Choosing N-representability conditions beyond P, Q and G: 7 electrons in 9 orbitals of the radical [Mg][SiH3] with its Mg–Si bond stretched to 4.10 Å

The radical H₃MgSi (SMILES [Mg][SiH3]), with its Mg–Si bond stretched from 2.58 to 4.10 Å. Its heavy atoms lie in the xy plane. Bond lengths in Å: Si–H3 1.52; Si–H4 1.49. We keep 7 electrons in 9 delocalized ROHF/cc-pVDZ orbitals of the doublet, named by their main parts, and freeze the other 22. Filled in the mean field: 1 = σ(Si–H4) + σ(Si–H3), 2 = σ(Si–H4) − σ(Si–H3), 3 = s(Mg). Half filled: 4 = sp(Si). Empty: 5 = pz(Mg) + p(Mg), 6 = pz(Mg) − p(Mg), 7 = p′(Mg), 8 = σ*(Si–H3) − σ*(Si–H4), 9 = σ*(Si–H3) + σ*(Si–H4).

H = Σ h_pq E_pq + ½ Σ (pq|rs)(E_pq E_rs − δ_qr E_ps), where E_pq = a_p†a_q + b_p†b_q, and a and b annihilate up and down electrons. Our bounds are for this finite model, defined by these rounded integrals, with h_pq = h_qp, (pq|rs) = (qp|rs) = (rs|pq) and all others zero. Repulsion integrals under 12 were replaced by their mean field. All energies are in millihartree.
h11 = −2275, h22 = −2085, h33 = −1154, h44 = −1811, h55 = −959, h66 = −952, h77 = −1032, h88 = −1561, h99 = −1574, h12 = 23, h14 = −2, h18 = −16, h19 = −90, h23 = −12, h24 = 1, h28 = −18, h34 = −113, h37 = −116, h45 = −1, h46 = 1, h47 = 85, h48 = 1, h49 = −47, h58 = 24, h78 = −84, h79 = 96
(11|11) = 443, (11|22) = 416, (11|33) = 116, (11|44) = 306, (11|55) = 109, (11|66) = 108, (11|77) = 125, (11|88) = 362, (11|99) = 419, (22|22) = 416, (22|33) = 118, (22|44) = 289, (22|55) = 112, (22|66) = 109, (22|77) = 126, (22|88) = 367, (22|99) = 394, (33|33) = 276, (33|44) = 149, (33|55) = 253, (33|66) = 253, (33|77) = 253, (33|88) = 131, (33|99) = 119, (44|44) = 412, (44|55) = 135, (44|66) = 135, (44|77) = 160, (44|88) = 323, (44|99) = 301, (55|55) = 255, (55|66) = 226, (55|77) = 225, (55|88) = 123, (55|99) = 112, (66|66) = 255, (66|77) = 225, (66|88) = 121, (66|99) = 111, (77|77) = 253, (77|88) = 140, (77|99) = 128, (88|88) = 379, (88|99) = 348, (99|99) = 426
(12|12) = 149, (14|14) = 31, (18|18) = 42, (19|19) = 70, (24|24) = 15, (28|28) = 69, (29|29) = 66, (35|35) = 55, (36|36) = 55, (37|37) = 55, (48|48) = 37, (49|49) = 21, (56|56) = 15, (57|57) = 15, (67|67) = 15, (89|89) = 60
(11|14) = −21, (11|19) = 16, (11|28) = 29, (11|34) = 24, (11|37) = 21, (11|47) = −30, (11|49) = 20, (11|78) = 18, (11|79) = −29, (22|14) = −23, (22|19) = −16, (22|23) = 12, (22|28) = 37, (22|34) = 23, (22|37) = 22, (22|47) = −26, (22|49) = 21, (22|58) = −12, (22|78) = 18, (22|79) = −26, (33|12) = −12, (33|34) = −16, (33|47) = 14, (33|79) = 15, (44|14) = 45, (44|19) = 33, (44|28) = −41, (44|34) = 35, (44|37) = 31, (44|47) = −35, (44|49) = −12, (44|78) = 13, (44|79) = −16, (55|34) = −15, (55|47) = 12, (55|79) = 13, (66|34) = −16, (66|47) = 12, (66|79) = 13, (77|47) = 13, (77|79) = 13, (88|12) = −34, (88|18) = −13, (88|29) = 23, (88|34) = 26, (88|37) = 26, (88|47) = −27, (88|48) = 16, (88|58) = −12, (88|78) = 15, (88|79) = −19, (88|89) = 23, (99|12) = 35, (99|14) = −23, (99|18) = 18, (99|27) = 12, (99|28) = 31, (99|29) = −29, (99|34) = 23, (99|37) = 21, (99|47) = −29, (99|49) = 18, (99|78) = 19, (99|79) = −30, (99|89) = −12
(12|18) = 35, (12|24) = −24, (12|28) = −16, (12|29) = −72, (12|48) = −48, (12|79) = −12, (12|89) = −81, (14|19) = 15, (14|28) = −30, (18|24) = −20, (18|28) = −18, (18|29) = −40, (18|89) = −32, (19|28) = −42, (19|29) = 17, (19|49) = −14, (24|29) = 20, (24|89) = 19, (28|49) = 17, (28|89) = 20, (29|48) = 22, (29|89) = 51, (48|89) = 24

How cheaply can we bound the energy E of the lowest doublet to within 1.5? The variational 2-RDM (two-electron reduced density matrix) lower bound, or bootstrap, is a semidefinite program. Its unknowns are the one- and two-body moments (expectation values), and it minimizes ⟨H⟩ under conditions that the true state meets. The moments that it finds, the minimizer, need not be those of any state. They can be taken real, and averaged over spin rotations. For an open shell, averaging over rotations makes the program smaller but the bound weaker. We start with the sum rules ⟨N⟩ = 7, ⟨E_pq N⟩ = 7⟨E_pq⟩ and ⟨S²⟩ = ¾, and with ⟨O†O⟩ ≥ 0 for every O that removes two electrons (the P condition), adds two (Q) or moves one (G). At each step we try further conditions, going on to larger ones, up to a limit, if none gains much. We shortlist them by their results, and from that list keep the cheapest that meets the target, or else the cheapest that gains at least nine tenths as much as the best.

For orbital 1, say, n1 = E11, m1 = 2 − n1, q1 = n1 − 1, S1 is its spin, and z1, s1 and d1 project on zero, single and double occupation. A configuration lists the number of electrons in each orbital. The upper bound comes from a truncated configuration-interaction (CI) trial state, here multireference CISD (up to two electrons moved from 222100000, 220102000 or 220120000), at −8008.69. Its main configurations, with their weights rounded down, are 222100000 91.2%, 220102000 2.4%, 220120000 2.4%, 220100200 1.8%, 112100011 0.48%, 202100020 0.38%. We build several such states with the help of full CI, which is affordable here, and pick one with a small error. Full CI also guides the search, by showing how much is left to gain. Numbers are computed in floating point unless they are called proved. Proved bounds are rounded outwards. Unproved energies and gains can be off by 1 in their last digit, as we round them so that they add up. Working uses the printed numbers, an expectation value given without working uses the unrounded moments, and a 0 may be a small number rounded.

Step 1. P, Q and G give −8017.16, which leaves a gap of 8.47. We show a few of the moments, rounded, in units of 10⁻⁴. We mostly pick ones that differ a lot from the trial state's, or that a test below depends on.
moment | meaning | trial state | minimizer
d5 | orbital 5 doubly occupied | 249 | 281
s4 | sp(Si) singly occupied | 9954 | 9710
S4·S5 | spin correlation of sp(Si) and orbital 5 | 0 | 120
S4·S6 | spin correlation of sp(Si) and orbital 6 | 0 | 120
S4·S7 | spin correlation of sp(Si) and p′(Mg) | 0 | −213
E73² | a pair from s(Mg) to p′(Mg) | −2598 | −3124
E91² | a pair from orbital 1 to orbital 9 | −919 | −1487
Against the trial state, the minimizer changes the terms of H that move no electrons by +16.7. Among the others, it saves most on moving a pair from orbital 1 to orbital 9 (−4.0), then a pair from s(Mg) to p′(Mg) (−2.9), then two electrons from orbitals 1 and 2 to sp(Si) and orbital 8 (−2.7).

To find the numbered tests, we scan thousands of simple inequalities at the minimizer, and pick a few that it breaks, favouring short ones with a large estimated gain. For contrast, we sometimes add one that it meets.

(1) An odd number of electrons in sp(Si) leaves a net spin. With Y = q4 and T = S4 − 2 S5 − 2 S6, Y + 2Tz is odd, so its square is at least 1, and averaging over rotations gives 3Y² + 4T² ≥ 3.
⟨Y²⟩ = ⟨1 − s4⟩ = 10000 − 9710 = 290
⟨T²⟩ = ⟨¾ s4 + 3 s5 + 3 s6 − 4 S4·S5 − 4 S4·S6 + 8 S5·S6⟩ = ¾(9710) + 3(10) + 3(6) − 4(120) − 4(120) + 8(2) = 6386.5
⟨3Y² + 4T² − 3⟩ = 3(290) + 4(6386.5) − 30000 = −3584, which is impossible. The trial state gives 4.7.

(2) Let F be the part of H on s(Mg) and orbital 6, with the mean field of electrons outside (2 in orbital 1, 2 in orbital 2, 1 in orbital 4), which makes h33 = −537, h66 = −383 and h36 = 0.
Diagonalizing it for each number of electrons and spin that can occur there, and rounding down to eighths, shows that F is at least: (0, 0) 0, (1, ½) −537, (2, 0) −808.25, (2, 1) −722, (3, ½) −730, (4, 0) −407.
With X = n3 + n6 − 2 and T = S3 + S6, it follows that F ≥ L = −808.25 − 102 X + 151 X² + 24 T². This is a subsystem constraint.
As plain numbers, the minimizer has ⟨F⟩ = −762.11, ⟨X⟩ = −0.118, ⟨X²⟩ = 0.2233 and ⟨T²⟩ = 0.0116, so ⟨F − L⟩ = −762.11 + 808.25 + 102(−0.118) − 151(0.2233) − 24(0.0116) ≈ 0.11, so it holds. The trial state gives 0.24.

(3) The spin of sp(Si) can couple to orbital 5 only while that holds one electron, and S4·S5 is −¾ in a singlet and ¼ in a triplet. So S4·S5 ≤ ¼ s5.
⟨¼ s5 − S4·S5⟩ = ¼(10) − 120 = −117.5, which is impossible. The trial state gives 0.1.

Erdahl's T1 condition is ⟨O†O + OO†⟩ ≥ 0 for any sum O of products of three annihilators. The three-body terms cancel. T2 is like T1, but for products of a creator followed by two annihilators. Braces limit O to some orbitals. Doublet or quartet limits O to that spin. We can ask that a few orbitals have a positive reduced density matrix, with only the electron numbers and spins that the other orbitals can complete. Its higher moments are new unknowns, shared with any other condition on those orbitals.
A condition's cost is its number of Lagrange multipliers: one for an equation or inequality, and r(r + 1)/2 for each spin block with r rows, which makes 10044 for P, Q and G. Its least eigenvalue is that of its matrix at the current minimizer, in the moments' units, with a row for each distinct product of operators. Its gain is the rise in the bound when we add it and solve again. A density matrix has a row for each allowed state. Higher moments are chosen to make the least eigenvalue as large as possible, even where kept conditions share them.
To search for good orbitals for a type of condition, we estimate the gains of many choices, solve with up to three of the most promising, and list the best. Other candidates may just take the orbitals of a numbered test. In all we solve with 13 conditions, and list 9.
condition | cost | least eigenvalue | gain
(3) alone | 1 | – | 0.15
(1) alone | 1 | – | 0.36
density matrix of {4,5} | 15 | −59 | 0.16
(1) for every choice of orbitals | 252 | – | 0.37
density matrices of {3,4,5}, {3,4,7} and {4,5,6} | 315 | −20 | 1.57
T2 on {3,4,5} | 423 | −236 | 0.56
quartet T1 on {1,2,4,5,7,8,9} | 630 | −23 | 0.46
T1 on {1,2,4,8,9} | 875 | −77 | 2.90
density matrix of {3,4,5,7} | 944 | −5.1 | 1.59
We keep T1 on {1,2,4,8,9}, and the gap falls to 5.57.

Step 2.
moment | meaning | trial state | minimizer
d6 | orbital 6 doubly occupied | 253 | 281
S4·S5 | spin correlation of sp(Si) and orbital 5 | 0 | 111
S4·S6 | spin correlation of sp(Si) and orbital 6 | 0 | 126
S4·S7 | spin correlation of sp(Si) and p′(Mg) | 0 | −241
E73² | a pair from s(Mg) to p′(Mg) | −2598 | −3104

(4) W = S3·S6 − 2 S4·S6 vanishes unless orbital 6 has an unpaired electron. If only orbital 3 has one too, W ≥ −¾, and if only 4 has, W ≥ −½. If both have, W is −¼ in the quartet and ¼ ± ½√7 in the doublets. So, rounding down, W ≥ −(9/8) s6.
⟨(9/8) s6 + S3·S6 − 2 S4·S6⟩ = (9/8)(6) + 2 − 2(126) ≈ −243, which is impossible. The trial state gives 0.2.

(5) The spin of p′(Mg) can't pair fully with sp(Si) and orbital 9 at once. They have spin j ≤ 1, and its product with a spin ½ is at least −(j + 1)/2. So S7·(S4 + S9) ≥ −s7.
⟨s7 + S4·S7 + S7·S9⟩ = 30 + (−241) + (−2) = −213, which is impossible. The trial state gives 3.7.

(6) While orbital 5 holds one electron, the other orbitals have spin 0 or 1, to make ½ in all. Then S5·S = ½(S² + S5² − (S − S5)²) is ¾ or −¼. So S5·S ≤ ¾ s5.
⟨S5·S⟩ = ⟨¾ s5 + S1·S5 + S2·S5 + S3·S5 + S4·S5 + S5·S6 + S5·S7 + S5·S8 + S5·S9⟩ = ¾(10) + (−3) + 7 + 2 + 111 + 2 + 0 + 0 + 1 = 127.5
⟨¾ s5 − S5·S⟩ = ¾(10) − 127.5 = −120, which is impossible. The trial state gives 0.

T2′ extends T2 by letting each of its two squares add its own single annihilators, on any of the same orbitals, to O. Three sets in braces give the orbitals for each of O's three factors.
We solve with 14 conditions, and list 11.
condition | cost | least eigenvalue | gain
(6) alone | 1 | – | 0.18
(4) alone | 1 | – | 0.17
(5) alone | 1 | – | 0.19
(6) for every choice of orbitals | 9 | – | 0.54
T2′ on {5,6}†{4}{5,6} | 115 | −169 | 0.41
quartet T1 on {1,2,5,6,8,9} | 210 | −17 | 0.05
(5) for every choice of orbitals | 252 | – | 0.27
density matrices of {3,4,7}, {4,5,6} and {4,5,7} | 315 | −19 | 1.24
T2 on {3,4,6} | 423 | −220 | 0.50
T1 on {3,4,5,6,7} | 875 | −137 | 0.66
density matrix of {3,4,5,7} | 944 | −4.8 | 1.32
We keep the density matrices of {3,4,7}, {4,5,6} and {4,5,7}, and the gap falls to 4.33.

Step 3.
moment | meaning | trial state | minimizer
m2m3 | holes in orbital 2 times holes in s(Mg) | 25 | 368
m3n5 | holes in s(Mg) times electrons in orbital 5 | 992 | 1039
m3n7 | holes in s(Mg) times electrons in p′(Mg) | 747 | 1000
S3·S4 | spin correlation of s(Mg) and sp(Si) | 0 | −95
E73² | a pair from s(Mg) to p′(Mg) | −2598 | −2991

(7) An odd number of electrons in orbitals 5, 6 and 7 leaves a net spin. With Y = 2 m3 − n5 − n6 − n7 − 1 and T = S5 − S6 − S7, Y + 2Tz is odd, so 3Y² + 4T² ≥ 3.
⟨Y²⟩ = ⟨1 + 3 n5 + 3 n6 + 3 n7 + 8 z3 + 2 d5 + 2 d6 + 2 d7 − 4 m3n5 − 4 m3n6 − 4 m3n7 + 2 n5n6 + 2 n5n7 + 2 n6n7⟩ = 10000 + 3(535) + 3(536) + 3(513) + 8(710) + 2(263) + 2(264) + 2(250) − 4(1039) − 4(1049) − 4(1000) + 2(11) + 2(42) + 2(33) = 9806
⟨T²⟩ = ⟨¾ s5 + ¾ s6 + ¾ s7 − 2 S5·S6 − 2 S5·S7 + 2 S6·S7⟩ = ¾(8) + ¾(9) + ¾(14) − 2(2) − 2(2) + 2(3) = 21.25
⟨3Y² + 4T² − 3⟩ = 3(9806) + 4(21.25) − 30000 = −497, which is impossible. The trial state gives 49.

We solve with 26 conditions, and list 12. From a long list like this one we also drop some at random, but never the best of all.
condition | cost | least eigenvalue | gain
(7) alone | 1 | – | 0.05
density matrices of {1,2,3}, {2,3,5}, {3,4,6} and {3,8,9} | 420 | −3.7 | 0.34
T2′ on {3,4}†{1,2}{3,8,9} | 744 | −66 | 0.33
density matrix of {3,5,6,7} | 944 | −0.80 | 0.28
density matrix of {3,4,5,7} | 944 | −0.48 | 0.17
density matrices of {1,2,3,5} and {3,5,6,7} | 1888 | −1.3 | 0.46
T1 on {3,4,5,6,7,9} | 2695 | −48 | 0.18
quartet T2 on {2,3,4,8,9}†{1,5,7,8,9}{2,5,7,8,9} | 2850 | −43 | 0.30
quartet T1 | 3570 | −26 | 0.22
quartet T2 on {2,3,4,8,9}†{1,4,5,7,8,9}{2,4,5,7,8,9} | 5565 | −46 | 0.59
T2 on {1,2,4,8,9} | 9150 | −21 | 0.90
T2 on {3,7,8,9}†{1,2,4,7}{2,3,4,7,8,9} | 14874 | −72 | 0.57
The last addition has cut the gain of the density matrix of {3,4,5,7} from 1.32 to 0.17. We keep T2 on {1,2,4,8,9}, and the gap falls to 3.43.

Step 4.
moment | meaning | trial state | minimizer
m2m3 | holes in orbital 2 times holes in s(Mg) | 25 | 370
m3n5 | holes in s(Mg) times electrons in orbital 5 | 992 | 1021
m3n7 | holes in s(Mg) times electrons in p′(Mg) | 747 | 969
S3·S4 | spin correlation of s(Mg) and sp(Si) | 0 | −109
E73² | a pair from s(Mg) to p′(Mg) | −2598 | −2949
Against the trial state, the minimizer changes the terms of H that move no electrons by +9.3. Among the others, it saves most on moving a pair from s(Mg) to p′(Mg) (−1.9), then an electron from s(Mg) to sp(Si) (−1.6), then two electrons from orbitals 1 and 2 to orbitals 8 and 9 (−1.1).

(8) An odd number of electrons in orbitals 5, 6 and 7 leaves a net spin. With Y = 2 m3 − n5 − n6 − n7 − 1 and T = S5 − S6 + S7, Y + 2Tz is odd, so 3Y² + 4T² ≥ 3.
⟨Y²⟩ = ⟨1 + 3 n5 + 3 n6 + 3 n7 + 8 z3 + 2 d5 + 2 d6 + 2 d7 − 4 m3n5 − 4 m3n6 − 4 m3n7 + 2 n5n6 + 2 n5n7 + 2 n6n7⟩ = 10000 + 3(522) + 3(527) + 3(498) + 8(699) + 2(258) + 2(261) + 2(240) − 4(1021) − 4(1036) − 4(969) + 2(9) + 2(25) + 2(25) = 9765
⟨T²⟩ = ⟨¾ s5 + ¾ s6 + ¾ s7 − 2 S5·S6 + 2 S5·S7 − 2 S6·S7⟩ = ¾(6) + ¾(6) + ¾(18) − 2(1) + 2(1) − 2(3) = 16.5
⟨3Y² + 4T² − 3⟩ = 3(9765) + 4(16.5) − 30000 = −639, which is impossible. The trial state gives 49.

We solve with 10 conditions, and list 8.
condition | cost | least eigenvalue | gain
(8) alone | 1 | – | 0.10
density matrix of {3,5,6,7} | 944 | −0.77 | 0.28
density matrix of {1,2,3,9} | 944 | −0.81 | 0.31
T1 on {3,4,5,6,7,9} | 2695 | −43 | 0.16
quartet T2 on {2,3,4,8,9}†{1,4,5,7,8,9}{2,4,5,7,8,9} | 5565 | −43 | 0.20
T2′ on {1,3,4,5,7}†{1,2}{2,3,5,7,8,9} | 10186 | −80 | 0.52
T2′ on {1,2,3,5,6,7} | 30201 | −205 | 0.75
all of T1 | 32490 | −54 | 0.74
We keep T2′ on {1,2,3,5,6,7}, and the gap falls to 2.68.

Step 5.
moment | meaning | trial state | minimizer
m3 | holes in s(Mg) | 1377 | 1566
s4 | sp(Si) singly occupied | 9954 | 9869
S3·S4 | spin correlation of s(Mg) and sp(Si) | 0 | −75
E43 | an electron from s(Mg) to sp(Si) | 72 | 91
E73² | a pair from s(Mg) to p′(Mg) | −2598 | −2928

We solve with 5 conditions, and list 4.
condition | cost | least eigenvalue | gain
density matrix of {3,4,7,9} | 944 | −0.96 | 0.19
density matrices of {3,4,7,9} and {4,7,8,9} | 1888 | −0.96 | 0.25
T2′ on {3,4,8,9}†{7,8,9}{1,2,3,4,7} | 10111 | −31 | 0.16
all of T1 | 32490 | −43 | 0.47
We keep all of T1, and the gap falls to 2.21.

Step 6.
moment | meaning | trial state | minimizer
m3 | holes in s(Mg) | 1377 | 1511
n7 | electrons in p′(Mg) | 374 | 475
S3·S4 | spin correlation of s(Mg) and sp(Si) | 0 | −44
E43 | an electron from s(Mg) to sp(Si) | 72 | 83
E73² | a pair from s(Mg) to p′(Mg) | −2598 | −2890

We solve with 5 conditions, and list 4.
condition | cost | least eigenvalue | gain
density matrix of {3,4,5,6} | 944 | −0.27 | 0.16
density matrices of {3,4,7,9} and {4,7,8,9} | 1888 | −0.76 | 0.12
quartet T1 | 3570 | 0 | 0.00
T2′ on {2,3,4,7,8,9}†{1,2,3,4,7}{1,2,7,8,9} | 40485 | −29 | 0.35
We keep T2′ on {2,3,4,7,8,9}†{1,2,3,4,7}{1,2,7,8,9}, and the gap falls to 1.86.

Step 7.
moment | meaning | trial state | minimizer
n7 | electrons in p′(Mg) | 374 | 459
S3·S4 | spin correlation of s(Mg) and sp(Si) | 0 | −37
S5·S9 | spin correlation of orbital 5 and orbital 9 | 0 | 5
S6·S8 | spin correlation of orbital 6 and orbital 8 | 0 | 3
E73² | a pair from s(Mg) to p′(Mg) | −2598 | −2869
Against the trial state, the minimizer changes the terms of H that move no electrons by +5.26. Among the others, it saves most on moving a pair from s(Mg) to p′(Mg) (−1.49), then an electron from s(Mg) to sp(Si) (−0.85), then a pair from orbital 1 to orbital 9 (−0.54).

(9) Let T = S5 + S6, the spin of orbitals 5 and 6, and R = S − T. They must couple to spin ½, so T·S = ½(S² + T² − R²) is 0 if T² = 0, and otherwise has these ranges: T² = ¾, −¼ to ¾; T² = 2, −½ to 1. So T² − T·S ≥ 0.
⟨T·R⟩ = ⟨S1·S5 + S2·S5 + S3·S5 + S4·S5 + S5·S7 + S5·S8 + S5·S9 + S1·S6 + S2·S6 + S3·S6 + S4·S6 + S6·S7 + S6·S8 + S6·S9⟩ = 1 + 2 + 0 + 1 + 0 + 0 + 5 + 2 + 2 + 0 + 2 + 2 + 3 + 2 = 22
With T·S = T² + T·R, ⟨T² − T·S⟩ = ⟨−T·R⟩ = −22, which is impossible. The trial state gives 0.

condition | cost | least eigenvalue | gain
(9) alone | 1 | – | 0.05
(9) for every choice of orbitals | 36 | – | 0.05
density matrix of {3,4,5,6} | 944 | −0.26 | 0.16
density matrices of {3,4,5,6} and {3,4,5,7} | 1888 | −0.26 | 0.18
T2 on {3,4,5,6,7} | 9150 | −22 | 0.11
T2′ on {1,3,5,6,7,9}†{3,4,5,6}{3,4,5,6,7} | 14391 | −22 | 0.31
We keep T2′ on {1,3,5,6,7,9}†{3,4,5,6}{3,4,5,6,7}, and the gap falls to 1.55.

Step 8.
moment | meaning | trial state | minimizer
m3 | holes in s(Mg) | 1377 | 1474
n7 | electrons in p′(Mg) | 374 | 454
m2m3 | holes in orbital 2 times holes in s(Mg) | 25 | 100
E73² | a pair from s(Mg) to p′(Mg) | −2598 | −2848
E81E92 | electrons from orbital 1 to orbital 8 and from orbital 2 to orbital 9 | 718 | 753

We solve with 4 conditions, and list 3.
condition | cost | least eigenvalue | gain
density matrices of {3,4,5,9} and {3,4,6,7} | 1888 | −0.11 | 0.06
T1 on {1,2,3,4,5,6,7} | 6958 | 0.71 | 0.00
T2′ on {4,5,6,7}†{3,5,6,9}{3,4,5,6,7} | 10912 | −6.1 | 0.01
We keep the density matrices of {3,4,5,9} and {3,4,6,7}, and the gap falls to 1.49.

These eight additions cost 129795, and meet the target. Leaving out each addition in turn would lose 0.00, 0.00, 0.04, 0.00, 0.13, 0.35, 0.18 and 0.06. So T2′ on {1,2,3,5,6,7}, the costliest that the target can spare, could now be dropped, which would save 30201 and leave a gap of 1.49. For comparison, P, Q and G would leave 3.80 with all of T1 at a cost of 32490, or 1.07 with all of T2′ at a cost of 332028.

For the member of the multiplet with Sz = S, which S₊ annihilates, instead of the average over rotations, P, Q and G alone would cost 29151 and leave an energy gap of 4.47.

For the conditions that we kept, the Lagrange multipliers write H as a constant plus terms with nonnegative expectation values (a sum-of-squares certificate, too long to print). Rounding them and the trial state, checking in exact arithmetic and rounding the result outwards proves −8010.18 ≤ E ≤ −8008.69.
Evaluating the certificate in the trial state shows where the remaining gap is, rounded so as to add up: 0.07 in P, 0.23 in Q, 0.17 in G, 0.03 in the density matrices of {3,4,7}, {4,5,6} and {4,5,7}, 0.06 in T2 on {1,2,4,8,9}, 0.03 in T2′ on {1,2,3,5,6,7}, 0.15 in all of T1, 0.54 in T2′ on {2,3,4,7,8,9}†{1,2,3,4,7}{1,2,7,8,9}, 0.10 in T2′ on {1,3,5,6,7,9}†{3,4,5,6}{3,4,5,6,7} and 0.11 in the density matrices of {3,4,5,9} and {3,4,6,7}. The other condition has under 0.01. Full CI gives −8009.60, so 0.91 of the gap is the trial state's own error.